Stretching zero-point energy of ethylsilane

Consider the 8 bonds to hydrogen of ethylsilane (SMILES CC[SiH3]), leaving out all other motion: 1 and 2 are C–H (1.105 Å, a = 1.96 Å⁻¹); 3 and 4 are C–H (1.103 Å, a = 1.94 Å⁻¹); 5 is C–H (1.103 Å, a = 1.95 Å⁻¹); 6 is Si–H (1.494 Å, a = 1.46 Å⁻¹); 7 and 8 are Si–H (1.495 Å, a = 1.46 Å⁻¹). With Δrᵢ a bond's extension and aᵢ its Morse parameter, let xᵢ = aᵢΔrᵢ ∈ ℝ, pᵢ = −i∂/∂xᵢ and yᵢ = 1 − exp(−xᵢ). Wilson's kinetic matrix and B3LYP/def2-SVP force constants, rounded and without couplings under 0.4%, give symmetric matrices g and f. In cm⁻¹, H = p·gp + y·fy, with

p·gp = 69.7(p₁² + p₂²) + 68.2(p₃² + p₄²) + 68.9p₅² + 36.9(p₆² + p₇² + p₈²) − 2.9p₁p₂ − 3.1p₃p₄ − 3.2(p₃p₅ + p₄p₅) − 0.81(p₆p₇ + p₆p₈) − 0.8p₇p₈,
y·fy = 33700(y₁² + y₂²) + 35000(y₃² + y₄²) + 34500y₅² + 33400y₆² + 33200(y₇² + y₈²) + 400y₁y₂ + 380y₃y₄ + 420(y₃y₅ + y₄y₅) + 680(y₆y₇ + y₆y₈) + 700y₇y₈.

Bound its lowest eigenvalue E. All claims are about this model, not about experiment.

Bounds, including any figure marked "at least", are rounded outwards (lower ones down, upper ones up); within lower bounds, ε and d·η/2 are rounded up, and the bonds' energies down. The percentages below come from the printed numbers.

Uncoupled, each bond would be a Morse oscillator with energy √(gᵢᵢfᵢᵢ) − gᵢᵢ/4, in all 2·1515.1839 + 2·1527.9419 + 1524.5435 + 1100.9372 + 2·1097.6083 = 10906.9489. Since |2gᵢⱼpᵢpⱼ| ≤ ε(gᵢᵢpᵢ² + gⱼⱼpⱼ²) for ε = |gᵢⱼ|/√(gᵢᵢgⱼⱼ), and likewise for f, paying for the cross terms leaves the shares (0.979, 0.979, 0.953, 0.953, 0.952, 0.978, 0.978, 0.978) of the gᵢᵢ and (0.994, 0.994, 0.987, 0.987, 0.986, 0.978, 0.978, 0.978) of the fᵢᵢ. So E ≥ 2·1494.81 + 2·1482.16 + 1477.34 + 1076.71 + 2·1073.46 = 10654.91, and with one quantum in bond 7 the next level is at least 12747.7.

Completing a square with any vector field F(x) gives p·gp ≥ div F − F·g⁻¹F. Take F = N(y − η) for a matrix N with diagonal d, so that div F = Σdᵢ(1 − yᵢ), and put η = f⁻¹d/2. What remains is a quadratic form, and

E ≥ tr N − d·η/2 whenever f − Nᵀg⁻¹N ⪰ 0.

For N = diag(1521, 1521, 1517.6, 1517.6, 1514.4, 1109, 1106, 1106) that matrix has the pivots 494, 6.83, 1190, 894, 2.45, 61.8, 28.5, 2.82, and E ≥ 10912.6 − 110.14. The choice N = √(gf) makes the matrix vanish. Its trace is half the sum of the harmonic frequencies 2212.7, 2213.9, 2220.3, 3033.0, 3042.2, 3087.7, 3112.1, 3116.4, which before their rounding is at least 11019.168. It has d = (1532.47, 1532.47, 1544.67, 1544.67, 1541.43, 1110.04, 1106.71, 1106.71) and η = (0.0226, 0.0226, 0.0218, 0.0218, 0.0221, 0.0163, 0.0163, 0.0163), whose unrounded values give d·η/2 ≤ 112.459.

From above, take the product of exp(−bᵢ(1 − mᵢ)xᵢ + bᵢyᵢ), with b = (21.99, 21.99, 22.65, 22.65, 22.38, 30.09, 30, 30) and means ⟨y⟩ = m = (0.0226, 0.0226, 0.0218, 0.0218, 0.0221, 0.0163, 0.0163, 0.0163). Its energy is 5398.14 (kinetic) + 5397.77 (variances) + 112.39 (m·fm). Ritz's method multiplies it by polynomials in y. Each distance below is to the best opposite bound, 10906.721237 or 10906.721239, relative to the anharmonic correction 112.459.

method | bound | distance | time
N diagonal | ≥ 10802.46 | 93% | 30 ms
N on bonds that meet (22 entries) | ≥ 10906.709 | 0.011% | 30 ms
N full (64 entries) | ≥ 10906.709 | 0.011% | 10 ms
degree 0 (1 function) | ≤ 10908.4 | 1.5% | 50 ms
degree 2 (45 functions) | ≤ 10906.745 | 0.021% | 60 ms
degree 4 (495 functions) | ≤ 10906.721277 | 3.6×10⁻⁵% | 80 ms
degree 6 (3003 functions) | ≤ 10906.721239 | 1.8×10⁻⁶% | 300 ms

Temple's inequality, with the variance 0.002168 at degree 6 and the next level's bound 12747.7, gives E ≥ 10906.721237. That beats the full N. So 10906.721237 ≤ E ≤ 10906.721239 for ethylsilane, and the uncoupled value is too high by at least 0.22.

Forcing some entries of N to zero, and maximizing its trace again, shows what the 5 kinds of pair with the largest |NᵢⱼNⱼᵢ| are worth; the loss is the fall in the lower bound. Couplings are relative to the geometric mean of the diagonal, and the correlation of the y's is the Ritz state's.

pairs | bonds | in g | in f | correlation | loss
(3,4) | C–H, C–H | −0.023 | 0.005 | −0.014 | 26
(3,5) (4,5) | C–H, C–H | −0.023 | 0.006 | −0.015 | 37
(1,2) | C–H, C–H | −0.021 | 0.006 | −0.013 | 22
(6,7) (6,8) | Si–H, Si–H | −0.011 | 0.010 | −0.010 | 1.4
(7,8) | Si–H, Si–H | −0.011 | 0.011 | −0.011 | 0.41

For other masses, recalculate the full N, and the Ritz value at degree 6 with b and m adapted to the new g. A deuteron on bond 1 makes g₁₁ = 37.6 and 10507.629 ≤ E ≤ 10507.642. A deuteron on bond 3 makes g₃₃ = 36.75 and 10503.342 ≤ E ≤ 10503.355. A deuteron on bond 5 makes g₅₅ = 37.12 and 10504.158 ≤ E ≤ 10504.172. A deuteron on bond 6 makes g₆₆ = 19.09 and 10599.346 ≤ E ≤ 10599.358. A deuteron on bond 7 makes g₇₇ = 19.09 and 10600.279 ≤ E ≤ 10600.292. In this model deuterium therefore prefers bond 3 (C–H), by at least 0.80 cm⁻¹.

Gaps and ratios use the printed bounds unless stated. Intermediate decimals and uncertified values are each rounded from full precision. The final lower bound is from Temple's inequality.